Mean-field theory and entanglement in the XY model on a graph of six sites and seven bonds

Each site has a spin ½ with Pauli matrices X, Y, Z, and a string is a product of these. Is the lowest energy of a product of single-site states also a lower bound on the lowest eigenvalue E₀?
  (a) H = −3X₁X₂ − 3X₁X₃ − 3X₂X₃ − 3X₃X₄ − 4X₃X₅ − X₄X₅ − X₅X₆ − Y₁Y₂ − 4Y₁Y₃ − 4Y₂Y₃ − 2Y₃Y₄ − Y₃Y₅ − 4Y₄Y₅ − 4Y₅Y₆
  (b) H = −X₁X₂ + X₁X₃ + X₂X₃ + X₃X₄ + X₃X₅ − 2X₄X₅ − X₅X₆ − 3Y₁Y₂ − 2Y₁Y₃ − 2Y₂Y₃ − 3Y₃Y₄ − 3Y₃Y₅ − 3Y₄Y₅ + Y₅Y₆

Bounds are rounded outwards (lower ones down, upper ones up). Percentages come from the rounded numbers as printed.

(a) Such a product, with Bloch vectors (xᵢ, yᵢ, zᵢ), has the energy E = −3x₁x₂ − 3x₁x₃ − 3x₂x₃ − 3x₃x₄ − 4x₃x₅ − x₄x₅ − x₅x₆ − y₁y₂ − 4y₁y₃ − 4y₂y₃ − 2y₃y₄ − y₃y₅ − 4y₄y₅ − 4y₅y₆. Each vector has length at most 1, so with one Lagrange multiplier for each site,
  L = 6(x₁² + y₁²) + 6(x₂² + y₂²) + 11(x₃² + y₃²) + 6(x₄² + y₄²) + 9(x₅² + y₅²) + 4(x₆² + y₆²) ≤ 42,
and completing the squares gives
  2E + L = 4(−y₅ + y₆)² + (1/4)(−x₅ + 4x₆)² + (3/2)(2x₁ − x₂ − x₃)² + (9/2)(x₂ − x₃)² + (2/3)(−y₃ + 3y₄ − 2y₅)² + (7/3)(−y₃ + y₅)² + 2(−y₁ − y₂ + 2y₃)² + (1/4)(4y₁ − 3y₂)² + (7/4)y₂² + (1/5)(5x₃ − 3x₄ − 4x₅)² + (1/105)(21x₄ − 17x₅)² + (235/84)x₅².
So every product of single-site states, and every mixture of them, has E ≥ −21.

Now allow entanglement, and start from the uniform mixture with Y₁Y₃ = Y₂Y₃ = Y₃Y₄ = Y₄Y₅ = Y₅Y₆ = 1. With c = cos θ and s = sin θ, U = exp(iθG/2) has U†PU = cP + i·sPG if P anticommutes with G. Apply U in turn for
  G = Y₁X₂Z₃, c₁ = 12/13, s₁ = 5/13
  G = X₁Y₂Z₃, c₂ = 15/17, s₂ = 8/17
  G = Z₁X₂Y₃, c₃ = 12/13, s₃ = 5/13
  G = X₃Z₅Y₆, c₄ = 24/25, s₄ = 7/25
Only products of the fixed strings have nonzero means in the starting state, so ⟨X₁X₂⟩ = s₁s₂c₃ + c₁s₃ = 1500/2873, ⟨X₁X₃⟩ = s₂ = 8/17, ⟨X₂X₃⟩ = s₁c₃ + c₁s₂s₃ = 1500/2873, ⟨X₃X₄⟩ = ⟨X₄X₅⟩ = ⟨X₅X₆⟩ = 0, ⟨X₃X₅⟩ = s₄ = 7/25, ⟨Y₁Y₂⟩ = ⟨Y₃Y₅⟩ = c₁c₂ = 180/221, ⟨Y₁Y₃⟩ = c₁c₃c₄ − s₁s₂s₃c₄ = 53952/71825, ⟨Y₂Y₃⟩ = c₂c₃c₄ = 864/1105, ⟨Y₃Y₄⟩ = c₁c₂c₄ = 864/1105, ⟨Y₄Y₅⟩ = ⟨Y₅Y₆⟩ = c₄ = 24/25. This gives ⟨H⟩ = −3·(1500/2873) − 3·(8/17) − 3·(1500/2873) − 4·(7/25) − 180/221 − 4·(53952/71825) − 4·(864/1105) − 2·(864/1105) − 180/221 − 4·(24/25) − 4·(24/25) ≤ −22.6693. That is 7.9% deeper than the bound on products. So mean-field theory gives no lower bound, and every ground state is entangled.

On any set of mutually anticommuting strings P, Σ⟨P⟩² ≤ 1, because the operator Σ⟨P⟩P has the mean Σ⟨P⟩² and squares to that same number. These inequalities can be added with weights. The weighted sets
  2 × {X₁X₃, Y₁Y₂}
  1 × {X₁X₂, Y₁Y₃}
  7 × {X₂X₃, Y₁Y₃}
  5 × {X₁X₂, Y₂Y₃}
  1 × {X₁X₃, Y₂Y₃}
  2 × {X₃X₄, Y₂Y₃}
  4 × {X₁X₃, Y₃Y₄}
  2 × {X₄X₅, Y₃Y₅}
  5 × {X₃X₄, Y₄Y₅}
  1 × {X₃X₅, Y₄Y₅}
  2 × {X₅X₆, Y₄Y₅}
  8 × {X₃X₅, Y₅Y₆}
add up to 6⟨X₁X₂⟩² + 7⟨X₁X₃⟩² + 7⟨X₂X₃⟩² + 7⟨X₃X₄⟩² + 9⟨X₃X₅⟩² + 2⟨X₄X₅⟩² + 2⟨X₅X₆⟩² + 2⟨Y₁Y₂⟩² + 8⟨Y₁Y₃⟩² + 8⟨Y₂Y₃⟩² + 4⟨Y₃Y₄⟩² + 2⟨Y₃Y₅⟩² + 8⟨Y₄Y₅⟩² + 8⟨Y₅Y₆⟩² ≤ 40. By Cauchy–Schwarz, with each squared coupling divided by its coefficient in that sum,
  ⟨H⟩² ≤ 40·(9/6 + 9/7 + 9/7 + 9/7 + 16/9 + 1/2 + 1/2 + 1/2 + 16/8 + 16/8 + 4/4 + 1/2 + 16/8 + 16/8) = 45700/63,
so all states have ⟨H⟩ ≥ −26.9332.

Hence −26.9332 ≤ E₀ ≤ −22.6693, a gap of 19% of the trial energy's depth below the spectrum's mean (at 0). Numerically (uncertified) E₀ ≈ −24.1912, so the lower bound has 64% of the slack.

(b) Here E = −x₁x₂ + x₁x₃ + x₂x₃ + x₃x₄ + x₃x₅ − 2x₄x₅ − x₅x₆ − 3y₁y₂ − 2y₁y₃ − 2y₂y₃ − 3y₃y₄ − 3y₃y₅ − 3y₄y₅ + y₅y₆. With
  L = 5(x₁² + y₁²) + 5(x₂² + y₂²) + 10(x₃² + y₃²) + 6(x₄² + y₄²) + 7(x₅² + y₅²) + (x₆² + y₆²) ≤ 34,
we have
  2E + L = (−x₅ + x₆)² + (y₅ + y₆)² + (3/2)(−y₃ + 2y₄ − y₅)² + (9/2)(−y₃ + y₅)² + (−y₁ − y₂ + 2y₃)² + 4(y₁ − y₂)² + (1/5)(5x₁ − x₂ + x₃)² + (3/10)(4x₂ + x₃)² + (1/6)(x₃ + 6x₄ − 2x₅)² + (1/3)(x₃ + 4x₅)² + 9x₃².
So every product of single-site states has E ≥ −17.

Now allow entanglement, and take these blocks side by side (unnormalized, with Z = 1 on ↑):
  3i|↑↑⟩ + 4|↑↓⟩ + 4|↓↑⟩ − 3i|↓↓⟩ on sites 1 and 2, with ⟨X₁⟩ = ⟨X₂⟩ = 0, ⟨Y₁⟩ = ⟨Y₂⟩ = −24/25, ⟨X₁X₂⟩ = 7/25, ⟨Y₁Y₂⟩ = 1
  4|↑↑↑⟩ − 5i|↑↑↓⟩ − 5i|↑↓↑⟩ − 3|↑↓↓⟩ − 3i|↓↑↑⟩ − 5|↓↑↓⟩ − 5|↓↓↑⟩ + 4i|↓↓↓⟩ on sites 3, 4 and 5, with ⟨X₃⟩ = ⟨X₅⟩ = 0, ⟨Y₃⟩ = −74/75, ⟨Y₅⟩ = −14/15, ⟨X₃X₄⟩ = ⟨X₃X₅⟩ = −2/15, ⟨Y₃Y₄⟩ = ⟨Y₃Y₅⟩ = 14/15, ⟨X₄X₅⟩ = 26/75, ⟨Y₄Y₅⟩ = 74/75
  |↑⟩ + i|↓⟩ on site 6, with ⟨X₆⟩ = 0, ⟨Y₆⟩ = 1
A term's mean is the product of its parts' means in the blocks. This gives ⟨H⟩ = −7/25 − 2/15 − 2/15 − 2·(26/75) − 3 − 2·(−24/25)·(−74/75) − 2·(−24/25)·(−74/75) − 3·(14/15) − 3·(14/15) − 3·(74/75) − 14/15 ≤ −17.5221. That is 3.1% deeper than the bound on products, so the ground state is entangled.

The weighted sets
  2 × {X₁X₃, Y₁Y₂}
  1 × {X₂X₃, Y₁Y₂}
  1 × {X₁X₂, Y₁Y₃}
  1 × {X₂X₃, Y₁Y₃}
  1 × {X₁X₂, Y₂Y₃}
  1 × {X₃X₄, Y₂Y₃}
  1 × {X₁X₃, Y₃Y₄}
  2 × {X₃X₅, Y₃Y₄}
  3 × {X₄X₅, Y₃Y₅}
  1 × {X₃X₄, Y₄Y₅}
  2 × {X₅X₆, Y₄Y₅}
  1 × {X₄X₅, Y₅Y₆}
add up to 2⟨X₁X₂⟩² + 3⟨X₁X₃⟩² + 2⟨X₂X₃⟩² + 2⟨X₃X₄⟩² + 2⟨X₃X₅⟩² + 4⟨X₄X₅⟩² + 2⟨X₅X₆⟩² + 3⟨Y₁Y₂⟩² + 2⟨Y₁Y₃⟩² + 2⟨Y₂Y₃⟩² + 3⟨Y₃Y₄⟩² + 3⟨Y₃Y₅⟩² + 3⟨Y₄Y₅⟩² + ⟨Y₅Y₆⟩² ≤ 17. By Cauchy–Schwarz,
  ⟨H⟩² ≤ 17·(1/2 + 1/3 + 1/2 + 1/2 + 1/2 + 4/4 + 1/2 + 9/3 + 4/2 + 4/2 + 9/3 + 9/3 + 9/3 + 1) = 2125/6,
so all states have ⟨H⟩ ≥ −18.8194.

Hence −18.8194 ≤ E₀ ≤ −17.5221, a gap of 7.4% of the trial energy's depth below the spectrum's mean (at 0). Numerically E₀ ≈ −17.8262, so the lower bound has 77% of the slack.